The fourth [3,1]S° level of four electrons on a many-valley donor of charge 10, by projecting the repulsion

In an isotropic effective-mass model, four electrons with spin and valley labels are bound to a fixed charge Z = 10. In the continuum and in effective hartree, H = Σᵢ(pᵢ²/2 − 10/rᵢ) + Σᵢ<ⱼ 1/rᵢⱼ. The sector [3,1]S° has an orbital function of Young symmetry [3,1] (three electrons can share an orbital, but not four), L = 0 and odd parity, with multiplets at E₁ ≤ E₂ ≤ …. Enclose E₄.

Bounds and ranges are rounded outwards (lower ends down, upper ends up), with levels without repulsion and the blocks' levels rounded down. The shares kept and each step's gap come from the printed numbers.

Without repulsion the orbitals lie at −50/n², and [3,1]S° begins with 1s2p²3p at −80.556; 1s2p²4p at −78.125; 1s2p²5p at −77; 1s2p²6p at −76.389; 1s2p²7p at −76.021. So E₄ ≥ −76.389. As Z → ∞ the fourth level becomes 1s2p²6p. The hydrogenic Slater integrals of 1s2p²6p, in units of Z, are F⁰ = 59/243, G¹ = 112/2187 for 1s2p; F⁰ = 0.02748, G¹ = 0.001599 for 1s6p; F⁰ = 93/512, F² = 45/512 for 2p²; F⁰ = 0.02576, F² = 0.002683, G⁰ = 7.900×10⁻⁴, G² = 0.001062 for 2p6p.

For a projector P on pair functions, Cauchy–Schwarz gives 1/r₁₂ ≥ P(P r₁₂ P)⁻¹P (Bazley). With a single function this replaces ⟨1/r₁₂⟩ by 1/⟨r₁₂⟩. At Z = 10 the six pairs of 1s2p²6p [3,1]S° are:
pair | number | ⟨1/r₁₂⟩ | ⟨r₁₂⟩ | share kept
1s2p [1,1]P° | 1/2 | F⁰ − G¹/3 = 2.257 | 0.5381 | 82%
1s2p [2]P° | 3/2 | F⁰ + G¹/3 = 2.599 | 0.5108 | 75%
1s6p [2]P° | 1 | F⁰ + G¹/3 = 0.2801 | 5.302 | 67%
2p² [1,1]Pᵉ | 1 | F⁰ − F²/5 = 1.641 | 0.7219 | 84%
2p6p [1,1]Pᵉ | 1/2 | F⁰ − F²/5 + G⁰ − G²/5 = 0.2580 | 5.330 | 73%
2p6p [2]Pᵉ | 3/2 | F⁰ − F²/5 − G⁰ + G²/5 = 0.2465 | 5.332 | 76%
Summed over pairs, that keeps 5.81 of a repulsion of 7.45.

Let P cover all pairs from 1s, 2p–6p, so that an electron outside this set feels no repulsion. Lower all omitted orbitals of each l to the first of them, written for instance ≥3d (Fox). This comparison Hamiltonian splits into blocks. The inner block, with all four in the set, has 50 states, starting at −72.684, −71.212, −70.566 and −70.082. The others have infinitely degenerate levels. Here are the lowest few, one for each symmetry of the core, which is named by its largest component:
1s2p [1,1]P° + ≥3d, ≥3d: −60.544 − 50/9 − 50/9 ≥ −71.656
1s2p [2]P° + ≥3d, ≥3d: −60.413 − 50/9 − 50/9 ≥ −71.525
1s2p² [2,1]Pᵉ + ≥7p: −69.492 − 50/49 ≥ −70.513
1s2p3p [3]Pᵉ + ≥7p: −64.334 − 50/49 ≥ −65.355
The first undercuts −70.082, so E₄ ≥ −71.656.

Next we add hydrogenic shells or compact orbitals r^(l+j) exp(−8r), j = 0, 1, …, whose one-electron levels are also replaced by lower bounds. Compact (1,1) means one s and one p in all. At each step E₄ lies above the lesser of the two block columns, and below full CI in the same orbitals, all verified in interval arithmetic. Gaps are relative to 6.871, the best CI energy's rise above −76.389, and times leave out the integrals and the other moves.
step | added | states | inner block's fourth level | lowest other block | CI | gap | seconds | other moves tried, and their gaps
1 | 1s, 2p–6p | 50 | −70.082 | [1,1]P° + ≥3d, ≥3d at −71.656 | −68.571 | 45% | 0.2 | –
2 | 7p–8p, 3d | 504 | −70.196 | [2,1]Pᵉ + ≥9p at −70.080 | −69.408 | 11% | 0.3 | –
3 | compact (1,1) | 984 | −69.870 | [2,1]Pᵉ + ≥9p at −69.757 | −69.479 | 5.7% | 0.5 | 9p: 11%
4 | compact (2,2,1) | 2655 | −69.659 | [2,1]Pᵉ + ≥9p at −69.552 | −69.509 | 2.2% | 0.8 | 9p: 5.6%
5 | compact (3,3,2,1) | 6808 | −69.608 | [2,1]Pᵉ + ≥9p at −69.505 | −69.515 | 1.4% | 1.5 | 9p: 2.2%; 4d: 2.1%
6 | compact (5,4,3,2) | 15960 | −69.585 | [2,1]Pᵉ + ≥9p at −69.484 | −69.517 | 0.99% | 3.8 | 9p: 1.4%; 4d: 1.3%
7 | compact (7,6,5,4,3) | 79964 | −69.560 | [2,1]Pᵉ + ≥9p at −69.460 | −69.518 | 0.61% | 21 | 9p: 0.99%; 4d: 0.98%
Step 2 moves the limiting block's ≥3d to ≥4d for two electrons, worth 50(1/9 − 1/16 + 1/9 − 1/16) = 4.86, and the bound, now set by the inner block, gains 1.460. Thus −69.560 ≤ E₄ ≤ −69.518, from step 7.

These diagnostics are uncertified, and use unrounded values. The last CI state's repulsion of 6.29 comes mainly from the pair symmetries below. The fourth column is the share that the projection misses in each step's own CI state. The last is how far the fourth inner level, whichever state that then is, falls if this symmetry's repulsion is dropped.
symmetry | pairs | repulsion | missed at steps 1–7 | fall
[2]P° | 2.50 | 3.51 | 22%, 14%, 5.7%, 2.8%, 2.0%, 1.5%, 0.97% | 3.71
[1,1]Pᵉ | 1.50 | 1.49 | 13%, 6.6%, 4.8%, 1.4%, 0.53%, 0.42%, 0.18% | 1.54
[1,1]P° | 0.50 | 1.02 | 10%, 10%, 2.9%, 0.95%, 0.53%, 0.33%, 0.16% | 1.09
[2]Pᵉ | 1.50 | 0.273 | 22%, 1.5%, 1.1%, 0.81%, 0.66%, 0.43%, 0.22% | 0.297
In all 0.039 is missed, 87% of it in [2]P° pairs, against a last gap of 0.042. Traces aside, the CI state (in brackets, the inner block's) has 1.000 (1.000) s and 2.999 (2.999) p electrons, and in unscreened orbitals it includes 66% (65%) 1s2p²7p, 15% (16%) 1s2p²6p, 9.4% (9.6%) 1s2p²5p and 3.2% (3.3%) 1s2p²4p.

Only a core of unnatural parity couples with a free electron to S°. The [3,1]S° continuum starts at the lowest [2,1]Pᵉ level of three electrons, which a separate calculation puts in [−68.805, −68.804]. So E₄ is bound by 0.713 to 0.756. Step 7's other eigenvalues put E₁ in [−71.903, −71.858], E₂ in [−70.505, −70.460] and E₃ in [−69.887, −69.844]. With the inner block's next level in place of its fourth, the lower bound on E₅ first clears −69.518 at step 5, with −69.505, and reaches −69.460 at step 7, which proves E₅ − E₄ ≥ 0.058.

Beyond first order, Δ = E₄ + (55/72)Z² − 0.74460Z lies in [−0.618, −0.575]. Projection and CI at other charges give:
Z = 6 (1s, 2p–10p, 3d + 25 compact): E₄ in [−23.634, −23.606], Δ in [−0.602, −0.573]
Z = 18 (1s, 2p–7p + 25 compact): E₄ in [−234.777, −234.662], Δ in [−0.680, −0.564]